Proving Temple's hypothesis for ¹Σ⁺, ³Σ⁺, ³Π and ¹Π in BH⁴⁺ at R = 3 bohr

Two electrons move in the continuum around fixed nuclei: B and H are a distance R apart, where R = 3. In atomic units Ĥ = h₁ + h₂ + 1/r₁₂, with h = −∇²/2 − 5/r_B − 1/r_H. Energies omit the nuclear repulsion, 5/3 ≈ 1.667. The point group is C∞v, of whose rotations about the z axis only multiples of 45° are used to sort the states. In each of the sectors ¹Σ⁺ (totally symmetric), ³Σ⁺, ³Π (transforming like x) and ¹Π, the levels are E₀ ≤ E₁ ≤ …, with each multiplet counted once. How much repulsion must a bound on E₁ keep for Temple's inequality to bound E₀?

Bounds are rounded outwards (lower ones and ρ down, upper ones up). Gaps and widths come from the printed numbers, and the gaps are rounded up.

For a normalized ψ of K symmetrized correlated Gaussians, λ = ⟨Ĥ⟩ is an upper bound and r = (Ĥ − λ)ψ is the residual. If λ < ρ ≤ E₁, then (Ĥ − E₀)(Ĥ − ρ) ≥ 0, which gives Temple's E₀ ≥ λ − ‖r‖²/(ρ − λ). Even with half its kinetic energy, h is certified to stay above −27. So with T the electrons' kinetic energy and any s > 0, Ĥ + c ≥ (T + s)/2 for c = 54 + s/2. Dividing the product by Ĥ + c discounts the residual's short wavelengths, and gives the weighted bound E₀ ≥ λ − μ(ρ + c)/(ρ − λ) for a certified μ ≥ 2⟨r|(T + s)⁻¹|r⟩. Both norms are rounded up far enough to cover the rounding of λ.

The states of h below −0.9 are counted by the eigenvalues above 1 of its Birman–Schwinger kernel. Expanding that in 1300 Sturmians, with a bound on the rest, shows that eigenvalue number 31 is at most 0.968, so there are only 30: 10×σ + 6×π + 3×δ + φ. Gaussian orbitals |i⟩ approximate those, and 5×σ + 3×π + δ more, marked °, allow for correlation. Bounds on their residuals prove h ≥ Σ eᵢ|i⟩⟨i| − 0.9(1 − P), where P projects on all 43. These are the main ones used below, with their radius about the centre of charge, their mean inverse distance from each kind of centre (which shows where they sit) and their e:

orbital | √⟨r²⟩ | ⟨1/r_B⟩ | ⟨1/r_H⟩ | e
1σ | 0.608 | 5.00 | 0.33 | −12.836
2σ | 1.04 | 1.23 | 0.42 | −3.541
1π | 1.19 | 1.25 | 0.33 | −3.451
3σ | 1.51 | 1.26 | 0.28 | −3.401
4σ | 2.4 | 0.49 | 1.04 | −2.175
2π | 2.2 | 0.56 | 0.42 | −1.785
5σ | 2.5 | 0.56 | 0.31 | −1.690
3π | 2.7 | 0.57 | 0.25 | −1.632
6σ | 3.0 | 0.57 | 0.21 | −1.597
4π | 3.3 | 0.37 | 0.44 | −1.171
5π | 4.1 | 0.33 | 0.27 | −1.035
10σ | 5.1 | 0.33 | 0.16 | −0.936
11σ° | 2.2 | 1.11 | 0.41 | −0.568
7π° | 2.4 | 1.03 | 0.30 | −0.245
12σ° | 2.5 | 1.23 | 0.27 | −0.046
15σ° | 0.74 | 8.73 | 0.33 | 11.190

Without repulsion a configuration has its bare energy, the sum of its e. A state with an electron outside P is only known to lie above −12.836 − 0.9 = −13.736, a ceiling on every bound from these orbitals. Bazley's projection restores part of the repulsion: by Cauchy–Schwarz, 1/r₁₂ is at least the operator that is (Q r₁₂ Q)⁻¹ on a set Q of configurations and 0 elsewhere, so that replacement lowers every level. A bound is set either by an eigenvalue of the matrix inside Q or by something left outside. Q starts from the lowest two configurations. Each later step adds the lowest one outside if that holds the bound down, and otherwise the one that gains most at that step. The first few give a certificate: with their bare energies D on a diagonal and a rounded matrix M ≥ Q r₁₂ Q, completing squares in D + M⁻¹ − x leaves as many negative ones as there are eigenvalues below x. That is done with the exact M⁻¹ and shown rounded, without terms under 0.0005, and rounding M and x can leave it a little below the table's row for the same configurations. The conclusions use each table's last row, and not these short certificates. Each table also shows how far below λ the two bounds on E₀ fall with that ρ, rounded up.

¹Σ⁺ has 15·16/2 (σ⊗σ) + 9·10/2 (π⊗π) + 4·5/2 (δ⊗δ) + 1·2/2 (φ⊗φ) = 176 configurations. With K = 64 (4.3 s), λ = −22.6977610, ‖r‖² = 3.79, s = 20, c = 64 and μ = 3.40×10⁻⁶.

added to Q | its bare energy | ρ set by | ρ | ρ − λ | Temple gap | weighted gap
nothing |  | 1σ 2σ | −16.377 | 6.3207610 | 0.600 | 0.0000257
(1σ)² | −12.836 − 12.836 = −25.672 | 1σ 2σ | −16.377 | 6.3207610 | 0.600 | 0.0000257
1σ 2σ | −12.836 − 3.541 = −16.377 | 1σ 3σ | −16.237 | 6.4607610 | 0.587 | 0.0000252
1σ 3σ | −12.836 − 3.401 = −16.237 | Q's matrix | −15.503 | 7.1947610 | 0.527 | 0.0000230
1σ 5σ | −12.836 − 1.690 = −14.526 | Q's matrix | −15.490 | 7.2077610 | 0.526 | 0.0000229
1σ 11σ° | −12.836 − 0.568 = −13.404 | Q's matrix | −15.478 | 7.2197610 | 0.525 | 0.0000229
1σ 15σ° | −12.836 + 11.190 = −1.646 | Q's matrix | −15.464 | 7.2337610 | 0.524 | 0.0000229
all 176 |  | Q's matrix | −15.345 | 7.3527610 | 0.516 | 0.0000225

Dropping the repulsion already gives ρ > λ. For the first three, with x = −15.504:

rows of M | rows of M⁻¹, to four decimals | diagonal of D + M⁻¹ − x
0.438  −0.083  0.096 | 2.3530  0.1546  −0.1853 | −7.8150
−0.083  1.140  −0.103 | 0.1546  0.8946  0.0682 | 0.0216
0.096  −0.103  1.133 | −0.1853  0.0682  0.9045 | 0.1715

The quadratic form is about −7.815(v₁ − 0.020v₂ + 0.024v₃)² + 0.176(v₃ + 0.367v₂)² + 0.0010v₂². Outside Q nothing is below 1σ 4σ at −15.011, so E₁ ≥ −15.504, against the table's −15.503.

³Σ⁺ has 15·14/2 (σ⊗σ) + 9·8/2 (π⊗π) + 4·3/2 (δ⊗δ) = 147 configurations. With K = 128 (12 s), λ = −15.44780, ‖r‖² = 4.62, s = 20, c = 64 and μ = 1.75×10⁻⁵.

added to Q | its bare energy | ρ set by | ρ | ρ − λ | Temple gap | weighted gap
nothing |  | 1σ 3σ | −16.237 | −0.78920 | no bound | no bound
1σ 2σ | −12.836 − 3.541 = −16.377 | Q's matrix | −15.528 | −0.08020 | no bound | no bound
1σ 3σ | −12.836 − 3.401 = −16.237 | Q's matrix | −15.353 | 0.09480 | 48.8 | 0.00899
1σ 6σ | −12.836 − 1.597 = −14.433 | Q's matrix | −15.332 | 0.11580 | 39.9 | 0.00736
1σ 12σ° | −12.836 − 0.046 = −12.882 | Q's matrix | −15.318 | 0.12980 | 35.6 | 0.00657
1σ 10σ | −12.836 − 0.936 = −13.772 | Q's matrix | −15.304 | 0.14380 | 32.2 | 0.00593
2σ 3σ | −3.541 − 3.401 = −6.942 | Q's matrix | −15.300 | 0.14780 | 31.3 | 0.00577
all 147 |  | Q's matrix | −15.245 | 0.20280 | 22.8 | 0.00421

In this order it takes two configurations to lift ρ above λ. For the first three, with x = −15.333:

rows of M | rows of M⁻¹, to four decimals | diagonal of D + M⁻¹ − x
1.178  −0.085  −0.014 | 0.8538  0.0658  0.0133 | −0.1902
−0.085  1.168  −0.326 | 0.0658  0.8933  0.1160 | −0.0107
−0.014  −0.326  2.519 | 0.0133  0.1160  0.4121 | 1.3121

The quadratic form is about 1.312(v₃ + 0.010v₁ + 0.088v₂)² − 0.190(v₁ − 0.340v₂)² + 0.0010v₂². Outside Q nothing is below 1σ 4σ at −15.011, so E₁ ≥ −15.333, against the table's −15.332.

³Π has 15·9 (σ⊗π) + 9·4 (π⊗δ) + 4·1 (δ⊗φ) = 175 configurations. With K = 128 (17 s), λ = −15.229696, ‖r‖² = 3.81, s = 20, c = 64 and μ = 1.75×10⁻⁵. This ψ also reaches ³Φ, which Bazley's bound puts above −13.736.

added to Q | its bare energy | ρ set by | ρ | ρ − λ | Temple gap | weighted gap
nothing |  | 1σ 2π | −14.621 | 0.608696 | 6.26 | 0.001420
1σ 1π | −12.836 − 3.451 = −16.287 | 1σ 2π | −14.621 | 0.608696 | 6.26 | 0.001420
1σ 2π | −12.836 − 1.785 = −14.621 | 1σ 3π | −14.468 | 0.761696 | 5.01 | 0.001138
1σ 3π | −12.836 − 1.632 = −14.468 | Q's matrix | −14.165 | 1.064696 | 3.58 | 0.000820
1σ 5π | −12.836 − 1.035 = −13.871 | Q's matrix | −14.156 | 1.073696 | 3.55 | 0.000813
1σ 7π° | −12.836 − 0.245 = −13.081 | Q's matrix | −14.146 | 1.083696 | 3.52 | 0.000806
1σ 4π | −12.836 − 1.171 = −14.007 | Q's matrix | −14.140 | 1.089696 | 3.50 | 0.000801
all 175 |  | Q's matrix | −14.128 | 1.101696 | 3.46 | 0.000793

Dropping the repulsion already gives ρ > λ. For the first three, with x = −14.165:

rows of M | rows of M⁻¹, to four decimals | diagonal of D + M⁻¹ − x
1.075  −0.196  −0.268 | 0.9705  0.0765  0.1058 | −1.1515
−0.196  2.246  0.175 | 0.0765  0.4539  −0.0253 | −0.0021
−0.268  0.175  2.333 | 0.1058  −0.0253  0.4427 | 0.1397

The quadratic form is about −1.151(v₁ − 0.066v₂ − 0.092v₃)² + 0.149(v₃ − 0.122v₂)² + 0.0007v₂². Outside Q nothing is below 1σ 4π at −14.007, so E₁ ≥ −14.165.

¹Π has 15·9 (σ⊗π) + 9·4 (π⊗δ) + 4·1 (δ⊗φ) = 175 configurations. With K = 128 (17 s), λ = −15.132933, ‖r‖² = 3.50, s = 20, c = 64 and μ = 1.95×10⁻⁵. This ψ also reaches ¹Φ, which Bazley's bound puts above −13.736.

added to Q | its bare energy | ρ set by | ρ | ρ − λ | Temple gap | weighted gap
nothing |  | 1σ 2π | −14.621 | 0.511933 | 6.84 | 0.001881
1σ 1π | −12.836 − 3.451 = −16.287 | 1σ 2π | −14.621 | 0.511933 | 6.84 | 0.001881
1σ 2π | −12.836 − 1.785 = −14.621 | 1σ 3π | −14.468 | 0.664933 | 5.27 | 0.001453
1σ 3π | −12.836 − 1.632 = −14.468 | Q's matrix | −14.159 | 0.973933 | 3.60 | 0.000998
1σ 7π° | −12.836 − 0.245 = −13.081 | Q's matrix | −14.150 | 0.982933 | 3.57 | 0.000989
1σ 5π | −12.836 − 1.035 = −13.871 | Q's matrix | −14.139 | 0.993933 | 3.53 | 0.000979
1σ 4π | −12.836 − 1.171 = −14.007 | Q's matrix | −14.133 | 0.999933 | 3.51 | 0.000973
all 175 |  | Q's matrix | −14.119 | 1.013933 | 3.46 | 0.000960

Dropping the repulsion already gives ρ > λ. For the first three, with x = −14.16:

rows of M | rows of M⁻¹, to four decimals | diagonal of D + M⁻¹ − x
1.020  −0.210  −0.289 | 1.0330  0.0875  0.1219 | −1.0940
−0.210  2.242  0.170 | 0.0875  0.4559  −0.0224 | −0.0051
−0.289  0.170  2.326 | 0.1219  −0.0224  0.4467 | 0.1387

The quadratic form is about −1.094(v₁ − 0.080v₂ − 0.111v₃)² + 0.152(v₃ − 0.083v₂)² + 0.0009v₂². Outside Q nothing is below 1σ 4π at −14.007, so E₁ ≥ −14.16, against the table's −14.159.

Below, E₀ is enclosed by λ and the smallest gap. Separate Ritz calculations bound E₁ from above. The width of E₀'s enclosure is given relative to the ionization energy (the ion's ground energy, from a separate trial function, less this level's upper bound: −12.833 + 22.697 = 9.864 for ¹Σ⁺, −12.833 + 15.447 = 2.614 for ³Σ⁺, −12.833 + 15.229 = 2.396 for ³Π, −12.833 + 15.132 = 2.299 for ¹Π).

sector | leading configurations of E₀ → E₁ (uncertified) | E₀ | width | E₁ | E₁ − E₀
¹Σ⁺ | (1σ)² (98%) → 1σ 2σ (86%) | [−22.6977835, −22.6977610] | 0.00023% | [−15.345, −15.317] | [7.352, 7.381]
³Σ⁺ | 1σ 2σ (82%) → 1σ 3σ (82%) | [−15.45201, −15.44780] | 0.16% | [−15.245, −15.234] | [0.202, 0.219]
³Π | 1σ 1π (96%) → 1σ 2π (90%) | [−15.230489, −15.229696] | 0.033% | [−14.128, −14.113] | [1.101, 1.118]
¹Π | 1σ 1π (93%) → 1σ 2π (88%) | [−15.133893, −15.132933] | 0.042% | [−14.119, −14.101] | [1.013, 1.033]

The second Ritz value of ψ's Gaussians, −14.982 in ¹Σ⁺, −15.223 in ³Σ⁺, −14.063 in ³Π and −14.062 in ¹Π, is above E₁ and would be a false ρ. The lowest triplet is ³Σ⁺, as the same methods give ³Π ≥ −15.230489, ³Δ ≥ −14.011 and at least −13.736 in every other sector.